Anticommuting sets for the Majorana–Hubbard model on a graph of eight sites and 13 bonds

The γᵢ are Hermitian, with γᵢγⱼ + γⱼγᵢ = 2δᵢⱼ, and act on 16 states, of both fermion parities. A string is a Hermitian product such as iγ₁γ₂, and squares to 1. Enclose the lowest eigenvalue E₀ of
  (a) H = −2iγ₁γ₂ + iγ₁γ₃ + iγ₂γ₃ + iγ₂γ₄ + iγ₃γ₄ − 2iγ₃γ₅ + iγ₄γ₅ + iγ₄γ₆ + iγ₄γ₇ − 2iγ₅γ₇ − 2iγ₅γ₈ + iγ₆γ₇ + iγ₇γ₈ + 3γ₄γ₅γ₆γ₇
  (b) H = −2iγ₁γ₂ + 3iγ₁γ₃ + 3iγ₂γ₃ − iγ₂γ₄ − iγ₃γ₄ − 2iγ₃γ₅ − 2iγ₄γ₅ − 2iγ₄γ₆ − iγ₄γ₇ − iγ₅γ₇ − iγ₅γ₈ + 3iγ₆γ₇ − iγ₇γ₈ − γ₁γ₂γ₄γ₅ + γ₄γ₅γ₆γ₈

Bounds are rounded outwards (lower ones down, upper ones up). Percentages come from the rounded numbers as printed.

(a) Giving each term its own lowest eigenvalue, E₀ ≥ −20. These terms anticommute:
  iγ₁γ₂ with iγ₁γ₃, iγ₂γ₃, iγ₂γ₄
  iγ₁γ₃ with iγ₂γ₃, iγ₃γ₄, iγ₃γ₅
  iγ₂γ₃ with iγ₂γ₄, iγ₃γ₄, iγ₃γ₅
  iγ₂γ₄ with iγ₃γ₄, iγ₄γ₅, iγ₄γ₆, iγ₄γ₇, γ₄γ₅γ₆γ₇
  iγ₃γ₄ with iγ₃γ₅, iγ₄γ₅, iγ₄γ₆, iγ₄γ₇, γ₄γ₅γ₆γ₇
  iγ₃γ₅ with iγ₄γ₅, iγ₅γ₇, iγ₅γ₈, γ₄γ₅γ₆γ₇
  iγ₄γ₅ with iγ₄γ₆, iγ₄γ₇, iγ₅γ₇, iγ₅γ₈
  iγ₄γ₆ with iγ₄γ₇, iγ₆γ₇
  iγ₄γ₇ with iγ₅γ₇, iγ₆γ₇, iγ₇γ₈
  iγ₅γ₇ with iγ₅γ₈, iγ₆γ₇, iγ₇γ₈
  iγ₅γ₈ with iγ₇γ₈, γ₄γ₅γ₆γ₇
  iγ₆γ₇ with iγ₇γ₈
  iγ₇γ₈ with γ₄γ₅γ₆γ₇
A sum Σ aP of mutually anticommuting strings squares to Σ a², so it is at least −√(Σ a²). Splitting the terms into such groups,
  −2iγ₁γ₂ + iγ₁γ₃ + iγ₂γ₃ ≥ −√(4 + 1 + 1) = −√6
  iγ₂γ₄ + iγ₃γ₄ + iγ₄γ₅ + iγ₄γ₆ ≥ −√(1 + 1 + 1 + 1) = −2
  −2iγ₃γ₅ + 3γ₄γ₅γ₆γ₇ − 2iγ₅γ₈ ≥ −√(4 + 9 + 4) = −√17
  iγ₄γ₇ − 2iγ₅γ₇ + iγ₆γ₇ + iγ₇γ₈ ≥ −√(1 + 4 + 1 + 1) = −√7
and E₀ ≥ −2 − √6 − √7 − √17 ≥ −11.2184.

Putting a = ⟨P⟩ gives Σ⟨P⟩² ≤ 1 on any such set. These inequalities can be added with weights, even where the sets overlap. The weighted sets
  6 × {iγ₁γ₂, iγ₁γ₃, iγ₂γ₃}
  1 × {iγ₁γ₂, iγ₂γ₃, iγ₂γ₄}
  4 × {iγ₂γ₄, iγ₃γ₄, iγ₄γ₅, iγ₄γ₆, iγ₄γ₇}
  1 × {iγ₂γ₄, iγ₃γ₄, γ₄γ₅γ₆γ₇}
  1 × {iγ₃γ₄, iγ₃γ₅, γ₄γ₅γ₆γ₇}
  3 × {iγ₃γ₅, iγ₄γ₅, iγ₅γ₇, iγ₅γ₈}
  8 × {iγ₃γ₅, iγ₅γ₈, γ₄γ₅γ₆γ₇}
  5 × {iγ₄γ₇, iγ₅γ₇, iγ₆γ₇, iγ₇γ₈}
  1 × {iγ₅γ₈, iγ₇γ₈, γ₄γ₅γ₆γ₇}
add up to 7⟨iγ₁γ₂⟩² + 6⟨iγ₁γ₃⟩² + 7⟨iγ₂γ₃⟩² + 6⟨iγ₂γ₄⟩² + 6⟨iγ₃γ₄⟩² + 12⟨iγ₃γ₅⟩² + 7⟨iγ₄γ₅⟩² + 4⟨iγ₄γ₆⟩² + 9⟨iγ₄γ₇⟩² + 8⟨iγ₅γ₇⟩² + 12⟨iγ₅γ₈⟩² + 5⟨iγ₆γ₇⟩² + 6⟨iγ₇γ₈⟩² + 11⟨γ₄γ₅γ₆γ₇⟩² ≤ 30. By Cauchy–Schwarz, with each squared coupling divided by its coefficient in that sum,
  ⟨H⟩² ≤ 30·(4/7 + 1/6 + 1/7 + 1/6 + 1/6 + 4/12 + 1/7 + 1/4 + 1/9 + 4/8 + 4/12 + 1/5 + 1/6 + 9/11) = 56407/462,
so E₀ ≥ −11.0496.

For an upper bound, start from the state with iγ₁γ₂ = iγ₃γ₅ = 1, iγ₄γ₆ = iγ₇γ₈ = −1. With c = cos θ and s = sin θ, U = exp(iθG/2) has U†PU = cP + i·sPG if P anticommutes with G. Apply U in turn for
  G = iγ₅γ₈, c₁ = 3/5, s₁ = −4/5
  G = iγ₄γ₇, c₂ = 15/17, s₂ = −8/17
  G = iγ₅γ₇, c₃ = 15/17, s₃ = 8/17
Only products of the fixed strings have nonzero means in the starting state, so ⟨iγ₁γ₂⟩ = 1, ⟨iγ₁γ₃⟩ = ⟨iγ₂γ₃⟩ = ⟨iγ₂γ₄⟩ = ⟨iγ₃γ₄⟩ = 0, ⟨iγ₃γ₅⟩ = c₁c₃ = 9/17, ⟨iγ₄γ₅⟩ = −s₁s₂c₃ = −96/289, ⟨iγ₄γ₆⟩ = −c₂ = −15/17, ⟨iγ₄γ₇⟩ = −s₁s₂s₃ = −256/1445, ⟨iγ₅γ₇⟩ = −s₁c₂ = 12/17, ⟨iγ₅γ₈⟩ = c₁c₂s₃ = 72/289, ⟨iγ₆γ₇⟩ = s₂c₃ = −120/289, ⟨iγ₇γ₈⟩ = −c₁c₂c₃ = −135/289, ⟨γ₄γ₅γ₆γ₇⟩ = s₁ = −4/5. This gives ⟨H⟩ = −2 − 2·(9/17) − 96/289 − 15/17 − 256/1445 − 2·(12/17) − 2·(72/289) − 120/289 − 135/289 + 3·(−4/5) ≤ −9.6429.

Hence −11.0496 ≤ E₀ ≤ −9.6429, a gap of 15% of the trial energy's depth below the spectrum's mean (at 0). Numerically (uncertified) E₀ ≈ −10.2502, so the lower bound has 57% of the slack. In the numerical ground state the sets have Σ⟨P⟩² ≈ 0.95, 0.85, 0.95, 0.86, 0.82, 0.97, 0.94, 0.95, 0.89. Equality in the bound would need, among other things, ⟨iγ₇γ₈⟩ ≈ −0.45, ⟨iγ₃γ₅⟩ ≈ 0.45 and ⟨iγ₂γ₄⟩ ≈ −0.45, where that state has −0.004, 0.24 and −0.31.

(b) Term by term, E₀ ≥ −25. These terms anticommute:
  iγ₁γ₂ with iγ₁γ₃, iγ₂γ₃, iγ₂γ₄
  iγ₁γ₃ with iγ₂γ₃, iγ₃γ₄, iγ₃γ₅, γ₁γ₂γ₄γ₅
  iγ₂γ₃ with iγ₂γ₄, iγ₃γ₄, iγ₃γ₅, γ₁γ₂γ₄γ₅
  iγ₂γ₄ with iγ₃γ₄, iγ₄γ₅, iγ₄γ₆, iγ₄γ₇, γ₄γ₅γ₆γ₈
  iγ₃γ₄ with iγ₃γ₅, iγ₄γ₅, iγ₄γ₆, iγ₄γ₇, γ₁γ₂γ₄γ₅, γ₄γ₅γ₆γ₈
  iγ₃γ₅ with iγ₄γ₅, iγ₅γ₇, iγ₅γ₈, γ₁γ₂γ₄γ₅, γ₄γ₅γ₆γ₈
  iγ₄γ₅ with iγ₄γ₆, iγ₄γ₇, iγ₅γ₇, iγ₅γ₈
  iγ₄γ₆ with iγ₄γ₇, iγ₆γ₇, γ₁γ₂γ₄γ₅
  iγ₄γ₇ with iγ₅γ₇, iγ₆γ₇, iγ₇γ₈, γ₁γ₂γ₄γ₅, γ₄γ₅γ₆γ₈
  iγ₅γ₇ with iγ₅γ₈, iγ₆γ₇, iγ₇γ₈, γ₁γ₂γ₄γ₅, γ₄γ₅γ₆γ₈
  iγ₅γ₈ with iγ₇γ₈, γ₁γ₂γ₄γ₅
  iγ₆γ₇ with iγ₇γ₈, γ₄γ₅γ₆γ₈
  iγ₇γ₈ with γ₄γ₅γ₆γ₈
Grouping the terms,
  −2iγ₁γ₂ + 3iγ₁γ₃ + 3iγ₂γ₃ ≥ −√(4 + 9 + 9) = −√22
  −iγ₂γ₄ − iγ₃γ₄ − 2iγ₄γ₅ − 2iγ₄γ₆ ≥ −√(1 + 1 + 4 + 4) = −√10
  −2iγ₃γ₅ − γ₁γ₂γ₄γ₅ − iγ₅γ₈ ≥ −√(4 + 1 + 1) = −√6
  −iγ₄γ₇ − iγ₅γ₇ + 3iγ₆γ₇ + γ₄γ₅γ₆γ₈ − iγ₇γ₈ ≥ −√(1 + 1 + 9 + 1 + 1) = −√13
and E₀ ≥ −√6 − √10 − √13 − √22 ≥ −13.9078.

The weighted sets
  6 × {iγ₁γ₂, iγ₁γ₃, iγ₂γ₃}
  5 × {iγ₁γ₃, iγ₂γ₃, iγ₃γ₄, iγ₃γ₅, γ₁γ₂γ₄γ₅}
  4 × {iγ₂γ₄, iγ₃γ₄, iγ₄γ₅, iγ₄γ₆, iγ₄γ₇}
  2 × {iγ₄γ₆, iγ₄γ₇, iγ₆γ₇}
  3 × {iγ₃γ₅, iγ₄γ₅, iγ₅γ₇, iγ₅γ₈}
  5 × {iγ₄γ₇, iγ₅γ₇, iγ₆γ₇, iγ₇γ₈, γ₄γ₅γ₆γ₈}
add up to 6⟨iγ₁γ₂⟩² + 11⟨iγ₁γ₃⟩² + 11⟨iγ₂γ₃⟩² + 4⟨iγ₂γ₄⟩² + 9⟨iγ₃γ₄⟩² + 8⟨iγ₃γ₅⟩² + 7⟨iγ₄γ₅⟩² + 6⟨iγ₄γ₆⟩² + 11⟨iγ₄γ₇⟩² + 8⟨iγ₅γ₇⟩² + 3⟨iγ₅γ₈⟩² + 7⟨iγ₆γ₇⟩² + 5⟨iγ₇γ₈⟩² + 5⟨γ₁γ₂γ₄γ₅⟩² + 5⟨γ₄γ₅γ₆γ₈⟩² ≤ 25. By Cauchy–Schwarz,
  ⟨H⟩² ≤ 25·(4/6 + 9/11 + 9/11 + 1/4 + 1/9 + 4/8 + 4/7 + 4/6 + 1/11 + 1/8 + 1/3 + 9/7 + 1/5 + 1/5 + 1/5) = 947635/5544,
so E₀ ≥ −13.0741.

For an upper bound, start from the uniform mixture with iγ₁γ₃ = iγ₆γ₇ = −1, iγ₄γ₅ = 1. Apply U in turn for
  G = iγ₁γ₂, c₁ = 21/29, s₁ = 20/29
  G = iγ₅γ₆, c₂ = 15/17, s₂ = 8/17
  G = iγ₂γ₅, c₃ = 15/17, s₃ = 8/17
  G = iγ₂γ₃, c₄ = 12/13, s₄ = 5/13
Then ⟨iγ₁γ₂⟩ = c₁s₄ = 105/377, ⟨iγ₁γ₃⟩ = −c₁c₄ = −252/377, ⟨iγ₂γ₃⟩ = −s₁c₃ = −300/493, ⟨iγ₂γ₄⟩ = c₂s₃c₄ = 1440/3757, ⟨iγ₃γ₄⟩ = c₂s₃s₄ = 600/3757, ⟨iγ₃γ₅⟩ = s₁s₃c₄ = 1920/6409, ⟨iγ₄γ₅⟩ = c₂c₃ = 225/289, ⟨iγ₄γ₆⟩ = s₂ = 8/17, ⟨iγ₄γ₇⟩ = ⟨iγ₅γ₈⟩ = ⟨iγ₇γ₈⟩ = ⟨γ₄γ₅γ₆γ₈⟩ = 0, ⟨iγ₅γ₇⟩ = s₂c₃ = 120/289, ⟨iγ₆γ₇⟩ = −c₂ = −15/17, ⟨γ₁γ₂γ₄γ₅⟩ = −c₁c₂c₃s₄ = −23625/108953. This gives ⟨H⟩ = −2·(105/377) + 3·(−252/377) + 3·(−300/493) − 1440/3757 − 600/3757 − 2·(1920/6409) − 2·(225/289) − 2·(8/17) − 120/289 + 3·(−15/17) + 23625/108953 ≤ −10.8737.

Hence −13.0741 ≤ E₀ ≤ −10.8737, a gap of 20% of the trial energy's depth below the spectrum's mean (at 0). Numerically E₀ ≈ −11.7852, so the lower bound has 59% of the slack. In the ground state the sets have Σ⟨P⟩² ≈ 0.89, 0.98, 0.87, 0.90, 0.82, 0.99. Equality in the bound would need, among other things, ⟨γ₁γ₂γ₄γ₅⟩ ≈ 0.38, ⟨γ₄γ₅γ₆γ₈⟩ ≈ −0.38 and ⟨iγ₁γ₂⟩ ≈ 0.64, where that state has −0.10, 0.01 and 0.44.